Casimir bounds for Mn₁₀Ni₂ as a 12-site fragment of the triangular lattice

Sites 1…6, 9, 10, 11, 12 are Mn²⁺ (s = 5/2); sites 7, 8 are Ni²⁺ (s = 1). H = Σ J Sᵢ·Sⱼ over 20 bonds (model values, cm⁻¹):
J = 10 on 7–8
J = 2 on the path 1–2–…–5, 1–6, 2–6, 2–7, 3–7, 3–8, 4–8, 4–9, 5–9, 6–7, 7–10, 8–9, 8–10, 10–11, 10–12, 11–12
Bound E₀, the lowest of its 5.4×10⁸ energies, by splitting H into solvable pieces.

Bounds are rounded outwards (lower ones down, upper ones up). Gaps, the slack and its shares come from the printed numbers.

If H is a sum of pieces, E₀ is at least the sum of their lowest eigenvalues. S(A) sums the spins on the sites A, so S(A)² = Σ s(s+1) + 2Σ Sᵢ·Sⱼ. Two such spins of sizes a and b, coupled to c (written a ⊗ b → c), have S(A)·S(B) = [c(c+1) − a(a+1) − b(b+1)]/2. Images are under the 4 symmetries generated by (11 12) and (1 5)(2 4)(6 9)(7 8).

Minimizing each bond, E₀ ≥ −11×2×(5/2)×(5/2 + 1) − 8×2×1×(5/2 + 1) − 10×1×(1 + 1) = −268.5. That would need S₂·S(1,3,6,7) = −3×8.75 − 3.5 = −29.75, below its minimum −23.75.

A star is a site with some of its neighbours. A linear program shares the couplings among stars:
  S₂·S(1,3,6) ≥ −(5/2)×(15/2 + 1) = −21.25; likewise S₄·S(3,5,9)
  2 S₇·S(2,3,8) ≥ −2×1×(6 + 1) = −14; likewise S₈·S(3,4,7)
  2 S₇·S(6,8,10) ≥ −2×1×(6 + 1) = −14; likewise S₈·S(7,9,10)
  S₁·S(2,6) ≥ −(5/2)×(5 + 1) = −15; likewise S₅·S(4,9)
  S₃·S(2,4) ≥ −(5/2)×(5 + 1) = −15
  S₆·S(1,2) ≥ −(5/2)×(5 + 1) = −15; likewise S₉·S(4,5)
  S₁₀·S(11,12) ≥ −(5/2)×(5 + 1) = −15
  S₁₁·S(10,12) ≥ −(5/2)×(5 + 1) = −15; likewise S₁₂·S(10,11)
  2 S₇·S₈ ≥ −2×1×(1 + 1) = −4
Pairs in several pieces get their full J: 2×1 = 2 on 1–2, 1–6, 2–3, 2–6, 10–11, 11–12; 5×2 = 10 on 7–8 (and pairs equivalent by symmetry). So E₀ ≥ −2×21.25 − 2×14 − 2×14 − 2×15 − 15 − 2×15 − 15 − 2×15 − 4 = −222.5. No weights do better: ⟨Sᵢ·Sⱼ⟩ = −6.875 on 1–2, 2–6, 4–5, 4–9; −8.125 on 1–6, 5–9; −7.5 on 2–3, 3–4, 10–11, 10–12, 11–12; −2.5 on 2–7, 3–7, 3–8, 4–8, 6–7, 7–10, 8–9, 8–10; −2 on 7–8 obeys all such inequalities at this energy. But it makes S(10,11,12)² = 26.25 + 2×(−3×7.5) = −18.75, below its minimum 0.75.

Adding triangles:
  S(1,2,6)² ≥ (1/2)×(3/2) = 0.75; likewise S(4,5,9)²
  S(2,3,7)² ≥ 0; likewise S(3,4,8)²
  2 S₇·S(6,8) ≥ −2×1×(7/2 + 1) = −9; likewise S₈·S(7,9)
  S(7,8,10)² ≥ (1/2)×(3/2) = 0.75
  S(10,11,12)² ≥ (1/2)×(3/2) = 0.75
  4 S₇·S₈ ≥ −4×1×(1 + 1) = −8
Pairs in several pieces get their full J: 4 + 3×2 = 10 on 7–8 (and pairs equivalent by symmetry). Subtract the squares' s(s+1) terms, 14×8.75 + 4×2 = 130.5. So E₀ ≥ 2×0.75 − 2×9 + 0.75 + 0.75 − 8 − 130.5 = −153.5. Bicliques such as S(1,7)·S(2,6) gain nothing.

S(A)², S(B)² and S(A)·S(B) commute, so mixed pieces are solvable too, bonded or not:
  2 S₂·S(1,3,6,7) + 0.5 S(1,3,6,7)² is least at 5/2 ⊗ 9/2 → 2: 2×(−13.75) + 0.5×24.75 = −15.125 [2 images]
  −S₃·S(1,6,7) + 0.5 S(1,6,7)² is least at 5/2 ⊗ 2 → 9/2: −5 + 0.5×6 = −2 [2 images]
  2 S(3,10)·S(7,8) + 5 S(7,8)² is least at 5 ⊗ 1 → 4: 2×(−6) + 5×2 = −2
  S(10,11,12)² ≥ (1/2)×(3/2) = 0.75
  −2 S₁·S₇ ≥ −2×(5/2)×1 = −5; likewise S₅·S₈
Pairs in several pieces get their full J: 1 − 1 = 0 on 1–3, 3–6; 2×1 = 2 on 1–6, 6–7; 2×1 − 2 = 0 on 1–7; 2 + 1 − 1 = 2 on 3–7 (and pairs equivalent by symmetry). Subtract the squares' s(s+1) terms, 8×8.75 + 12×2 = 94. So E₀ ≥ −2×15.125 − 2×2 − 2 + 0.75 − 2×5 − 94 = −139.5.

Any state's mean energy bounds E₀ from above. A collinear state with 2, 4, 6, 8, 10 down frustrates 2–6, 3–7, 4–8, 5–9, 8–10, 11–12 and gives −8×12.5 − 10 − 5×5 + 3×5 + 3×12.5 = −82.5. In a coupled state Sᵢ acts as gᵢS(A) (projection theorem), with g = 1 at first. Joining A to B adds the energy K times the product S(A)·S(B), where K = Σ J gᵢgⱼ over the bonds between them:
  S₁ with S₆, 5/2 ⊗ 5/2 → 2: product (6 − 8.75 − 8.75)/2 = −5.75, K = 2, energy −11.5; g scales by 1/2 and 1/2.
  S₅ with S₉, 5/2 ⊗ 5/2 → 2: product (6 − 8.75 − 8.75)/2 = −5.75, K = 2, energy −11.5; g scales by 1/2 and 1/2.
  S₇ with S₈, 1 ⊗ 1 → 0: product (0 − 2 − 2)/2 = −2, K = 10, energy −20.
  S₃ with S(5,9), 5/2 ⊗ 2 → 9/2: product (24.75 − 8.75 − 6)/2 = 5, K = 0, energy 0; g scales by (8.75 + 5)/24.75 = 5/9 and 4/9.
  S(3,5,9) with S₄, 9/2 ⊗ 5/2 → 2: product (6 − 24.75 − 8.75)/2 = −13.75, K = 2×(5/9) + 2×2×(2/9) = 2, energy −27.5; g scales by (24.75 − 13.75)/6 = 11/6 and −5/6.
  S₁₁ with S₁₂, 5/2 ⊗ 5/2 → 3: product (12 − 8.75 − 8.75)/2 = −2.75, K = 2, energy −5.5; g scales by 1/2 and 1/2.
  S₁₀ with S(11,12), 5/2 ⊗ 3 → 1/2: product (0.75 − 8.75 − 12)/2 = −10, K = 2×2×(1/2) = 2, energy −20; g scales by (8.75 − 10)/0.75 = −5/3 and 8/3.
  S₂ with S(10,11,12), 5/2 ⊗ 1/2 → 3: product (12 − 8.75 − 0.75)/2 = 1.25, K = 0, energy 0; g scales by (8.75 + 1.25)/12 = 5/6 and 1/6.
  S(1,6) with S(3,4,5,9), 2 ⊗ 2 → 4: product (20 − 6 − 6)/2 = 4, K = 0, energy 0; g scales by 1/2 and 1/2.
  S(1,3,4,5,6,9) with S(2,10,11,12), 4 ⊗ 3 → 1: product (2 − 20 − 12)/2 = −15, K = 2×2×(1/4)×(5/6) + 2×(55/108)×(5/6) = 545/324, energy −2725/108.
So E₀ ≤ −2×11.5 − 2×20 − 27.5 − 5.5 − 2725/108 < −121.23, with S = 1 carried by S(1…6,9,10,11,12).

method | certified E₀ | relative gap to −128.35
20 bonds | ≥ −268.50 | 109%
+ 108 stars | ≥ −222.50 | 73%
+ 9 triangles | ≥ −153.50 | 20%
+ 7 bicliques | ≥ −153.50 | 20%
8 pieces as above | ≥ −139.50 | 8.7%
best mixed pieces found on pairs, ≤ 6 connected sites, stars or bicliques (0.5 s) | ≥ −138.07 | 7.6%
SDP, ⟨O†O⟩ ≥ 0 for O linear in the spins (32 moments, <0.1 s) | ≥ −154.01 | 20%
SDP, O quadratic (891 moments, 1 s) | ≥ −131.00 | 2.1%
collinear | ≤ −82.50 | 36%
coupled | ≤ −121.23 | 5.5%
matrix-product state (80 multiplets kept, S = 2, 10 s) | ≤ −128.35 | 0

Uncertified ⟨Sᵢ·Sⱼ⟩, averaged over images, in the matrix-product state (coupled state in brackets): −4.26 (−3.09) on 1–2, −5.25 (−5.75) on 1–6, −6.99 (−7.00) on 2–3, −2.22 (−3.09) on 2–6, −0.20 (0.00) on 2–7, −0.42 (0.00) on 3–7, −2.22 (0.00) on 6–7, −1.49 (−2.00) on 7–8, −0.46 (0.00) on 7–10, −3.47 (−5.00) on 10–11, −5.75 (−2.75) on 11–12. The last split's slack, −128.35 + 139.5 = 11.15, divides among its pieces by how far their means in that state (from unrounded correlations) exceed their minima:
piece | mean | minimum | share with images
2 S(3,10)·S(7,8) + 5 S(7,8)² | 1.6 | −2 | 32%
−2 S₁·S₇ | −3.44 | −5 | 28%
−S₃·S(1,6,7) + 0.5 S(1,6,7)² | −0.6 | −2 | 25%
2 S₂·S(1,3,6,7) + 0.5 S(1,3,6,7)² | −14.36 | −15.125 | 14%
S(10,11,12)² | 0.86 | 0.75 | 1%